Three charged spinless bosons on a sphere around a monopole

Three charged spinless bosons move on a continuous sphere of radius R = 2 bohr, pierced evenly by five flux quanta (all Landau levels, no Zeeman term). In units of R and ħ²/mR², and with kinetic momenta π, H = Σ½πᵢ² + ΣV over three pairs, with V = 2/r along the chord r. E is the lowest level with L = 7/2.

Bounds are rounded outwards (lower ones down, upper ones up). Gaps come from the printed numbers.

Shells l = 5/2, 7/2, 9/2, 11/2, … have energies 1.25, 4.75, 9.25, 14.75, … This symmetry first occurs in the configuration (5/2)³, and has 1, 3, 3, 3, 1, 6, 2, … multiplets at kinetic energies 3.75, 7.25, 10.75, 11.75, 14.25, 15.25, 17.25, … So r ≤ 2 gives E ≥ 3.75 + 3 × 1 = 6.75.

In Legendre polynomials 1/r = ΣPₖ and r = 4/3 − (4/5)P₁ − (4/21)P₂ − (4/45)P₃ − (4/77)P₄ − … By exchange symmetry and angular momentum J, that state and the first of some other symmetries have these numbers of pairs.
pair | J | ⟨1/r⟩ = ⟨P₀⟩ + ⟨P₁⟩ + … | ⟨r⟩ | L = 7/2 | L = 5/2 | L = 9/2 | L = 3/2
(5/2)², symmetric | 1 | 1 − 31/49 + 23/98 − 11/294 − 1/294 + … = 130/231 | 1800/1001 | 9/7 | 66/35 | 0 | 3/5
(5/2)², symmetric | 3 | 1 − 11/49 − 29/196 + 79/1764 + 19/1764 + … = 1105/1617 | 1.5366 | 2/3 | 11/90 | 13/6 | 12/5
(5/2)², symmetric | 5 | 1 + 25/49 + 25/196 + 25/1764 + 1/1764 + … = 4199/2541 | 0.89959 | 22/21 | 125/126 | 5/6 | 0
For L = 7/2, first order is 3.75 + 2 × (0.7236 + 0.4556 + 1.7312), so E ≤ 9.571. Bazley's V ≥ Π(ΠV⁻¹Π)⁻¹Π, with Π projecting on this configuration, puts 1/⟨r⟩ for ⟨1/r⟩, giving 3.75 + 2 × (0.7150 + 0.4339 + 1.1646) ≈ 8.377, but the untouched levels start at 7.25, so only that much is proved.

Projecting V + c on all products under a kinetic cut leaves the others above cut − 3c. For example 1/(V + 13.9) ≈ 0.0636 − 0.00629P₁ − 0.00507P₂ − 0.00422P₃ − … Against Rayleigh–Ritz there, relative to the Coulomb shift 5.07:
cut | multiplets | c | lower | upper | gap | time
11.75 | 7 | 0.9 | 8.689 | 8.894 | 4.0% | 30 ms
17.25 | 17 | 2.8 | 8.738 | 8.845 | 2.1% | 50 ms
24.25 | 37 | 5.1 | 8.758 | 8.833 | 1.5% | 90 ms
34.75 | 78 | 8.6 | 8.774 | 8.822 | 0.95% | 0.30 s
50.75 | 157 | 13.9 | 8.783 | 8.817 | 0.67% | 1.4 s
At the last cut c = 0 would give 8.759. Altogether 8.783 ≤ E ≤ 8.817. In the trial state's main configurations, the projected (and trial) state has weight 0.900 (0.888) in (5/2)³, 0.087 (0.096) in (5/2)²(7/2), 0.009 (0.010) in (5/2)(7/2)², 0.002 (0.003) in (5/2)²(9/2) and 0.001 (0.002) in (5/2)(7/2)(9/2), and its pairs average P₁ ≈ −0.221 (−0.224), P₂ ≈ 0.045 (0.040) and P₃ ≈ −0.054 (−0.056).

The same method encloses those other symmetries' lowest levels.
symmetry | first in | first order | lowest level | against E
L = 5/2 | (5/2)³ | 3.75 + 2 × (1.0612 + 0.0835 + 1.6394) ≈ 9.318 | [8.549, 8.586] | 0.197 to 0.268 below
L = 9/2 | (5/2)³ | 3.75 + 2 × (1.4806 + 1.3771) ≈ 9.465 | [8.727, 8.755] | 0.028 to 0.090 below
L = 3/2 | (5/2)³ | 3.75 + 2 × (0.3377 + 1.6401) ≈ 7.706 | [7.67652, 7.67688] | 1.10612 to 1.14048 below